The monomer–dimer gas on a two-dimensional net with coordination 2, 4 and 6

The infinite net has sites A to E in each cell (r₁,r₂). The bonds are A–A(0,1), A–B(1,0), A–C, A–D, A–D(0,−1), B–B(0,1), B–D, B–E, B–E(0,−1), C–C(0,1), C–D, D–D(0,1) and their translates, where a bare letter means cell 0. Dimers cover bonds, no two sharing a site, with activity z = 1. Bound the pressure p = lim (ln Z)/N per site.

Bounds are rounded outwards (lower ones down, upper ones up). Gaps and percentages come from the printed numbers.

By Heilmann–Lieb the matching polynomial's roots are real, with squares x ≤ 4(6 − 1) = 20. So p is the mean of g(x) = ½ ln(1 + x), whose derivatives alternate in sign. By Godsil, ⟨xᵏ⟩ counts closed walks of length 2k on the tree of self-avoiding paths.

From A or D, the paths of 1, 2, … steps number 6, 28, 112, 420, 1560, and the closed walks of 2, 4, … steps 6, 6² + 5×5 + 3 = 64, 6³ + 2×6×28 + 5×5² + 3² + 112 = 798, then 10696 and 149456.
From B, the paths of 1, 2, … steps number 6, 22, 86, 346, 1334, and the closed walks of 2, 4, … steps 6, 6² + 4×5 + 2×1 = 58, 6³ + 2×6×22 + 4×5² + 2×1² + 86 = 668, then 8458 and 113612.
From C, the paths of 1, 2, … steps number 4, 16, 74, 306, 1182, and the closed walks of 2, 4, … steps 4, 4² + 2×5 + 2×3 = 32, 4³ + 2×4×16 + 2×5² + 2×3² + 74 = 334, then 4012 and 52266.
From E, the paths of 1, 2, … steps number 2, 10, 40, 164, 656, and the closed walks of 2, 4, … steps 2, 2² + 2×5 = 14, 2³ + 2×2×10 + 2×5² + 40 = 138, then 1594 and 20174.
With four rings of 3 bonds per cell, the mean first departs from that on the tree of all non-reversing paths at k = 3: 552 − 6×4/5 = 2736/5.

For k = 0, 1, …, the moments mₖ = ⟨xᵏ⟩ begin 1, 24/5, 232/5, 2736/5, 35456/5, 484964/5, 6865816/5, 99530938/5. The means of (20 − x)xᵏ begin 76/5, 248/5, 1904/5, 19264/5, 224156/5, 2833464/5.

A Gauss, Radau or Lobatto rule replaces the spectrum by a few weighted nodes with the same moments up to order K, fixing none, one or both ends of x's range as nodes. The others are the roots of a polynomial that is orthogonal under the weight which vanishes at those ends. The rule integrates a Hermite interpolant of g, whose remainder has one sign, so rules with a node at 0 give lower bounds and the others upper bounds.
K = 1: Lobatto gives (19/25) g(0) + (6/25) g(20), so p ≥ 0.365.
   Gauss gives g(24/5), so p ≤ 0.879.
K = 2: Radau gives (73/145) g(0) + (72/145) g(29/3), so p ≥ 0.587.
   Radau gives (722/795) g(62/19) + (73/795) g(20) ≈ 0.6584 + 0.1398, so p ≤ 0.799.
K = 3: Lobatto gives (52/119) g(0) + 0.5243 g(238/31) + (37/955) g(20) ≈ 0 + 0.566 + 0.059, so p ≥ 0.625.
   Gauss, from the roots of 73x² − 1014x + 1480, gives 0.7028 g(1.657) + 0.29716 g(12.233) ≈ 0.3434 + 0.3837, so p ≤ 0.728.
K = 4: Radau, from the roots of 185x² − 3378x + 11564, gives 0.34016 g(0) + 0.46399 g(4.564) + 0.19585 g(13.70) ≈ 0 + 0.398 + 0.263, so p ≥ 0.661.
   Radau, from the roots of 650x² − 7749x + 9002, gives 0.64202 g(1.3044) + 0.3407 g(10.62) + 0.01725 g(20) ≈ 0.2680 + 0.4178 + 0.0263, so p ≤ 0.713.
K = 5: Lobatto, from the roots of 36008x² − 591001x + 1740354, gives 0.3118 g(0) + 0.4476 g(3.846) + 0.2333 g(12.57) + 0.007342 g(20) ≈ 0 + 0.353 + 0.304 + 0.011, so p ≥ 0.668.
   Gauss, from the roots of 39336x³ − 874817x² + 4633542x − 3174152, gives 0.5247 g(0.8021) + 0.3323 g(6.938) + 0.1430 g(14.50) ≈ 0.155 + 0.344 + 0.196, so p ≤ 0.695.

Gaps are relative to the last row's midpoint, p ≈ 0.683, and some odd K are skipped.
K | p ≥ | p ≤ | gap/p
6 | 0.677 | 0.692 | 2.2%
7 | 0.6789 | 0.6865 | 1.1%
8 | 0.6813 | 0.6855 | 0.61%
10 | 0.6825 | 0.6839 | 0.20%
12 | 0.68291 | 0.68333 | 0.061%
These rules and 12 exact moments took 2 s. The Mayer series begins 12/5 − 58/5 + 456/5 − 4432/5 ≈ −804.4, with growing terms. At K = 8, knowing only x ≤ 40 gives p ≤ 0.6860, and having no ceiling p ≤ 0.6865, which multiply the gap by 1.1 and 1.2.

The covered share of the sites is ρ = ⟨zx/(1 + zx)⟩. Its derivatives in x alternate too, and the rules without the top node are Padé approximants. These are the first few.
ρ ≤ 24z/(5 + 24z) ≤ 0.8276
ρ ≥ 72z/(15 + 145z) = 0.4500
ρ ≤ (1752z + 7400z²)/(365 + 5070z + 7400z²) ≤ 0.7131
ρ ≥ (4440z + 38152z²)/(925 + 16890z + 57820z²) ≥ 0.5631
ρ ≤ (944064z + 11869656z² + 15870760z³)/(196680 + 4374085z + 23167710z² + 15870760z³) ≤ 0.6578
K = 12 gives 0.6206 ≤ ρ ≤ 0.6234. The Bethe approximation, which ignores rings, gives p ≈ 0.6850, and that lies 0.24% of p above the upper bound.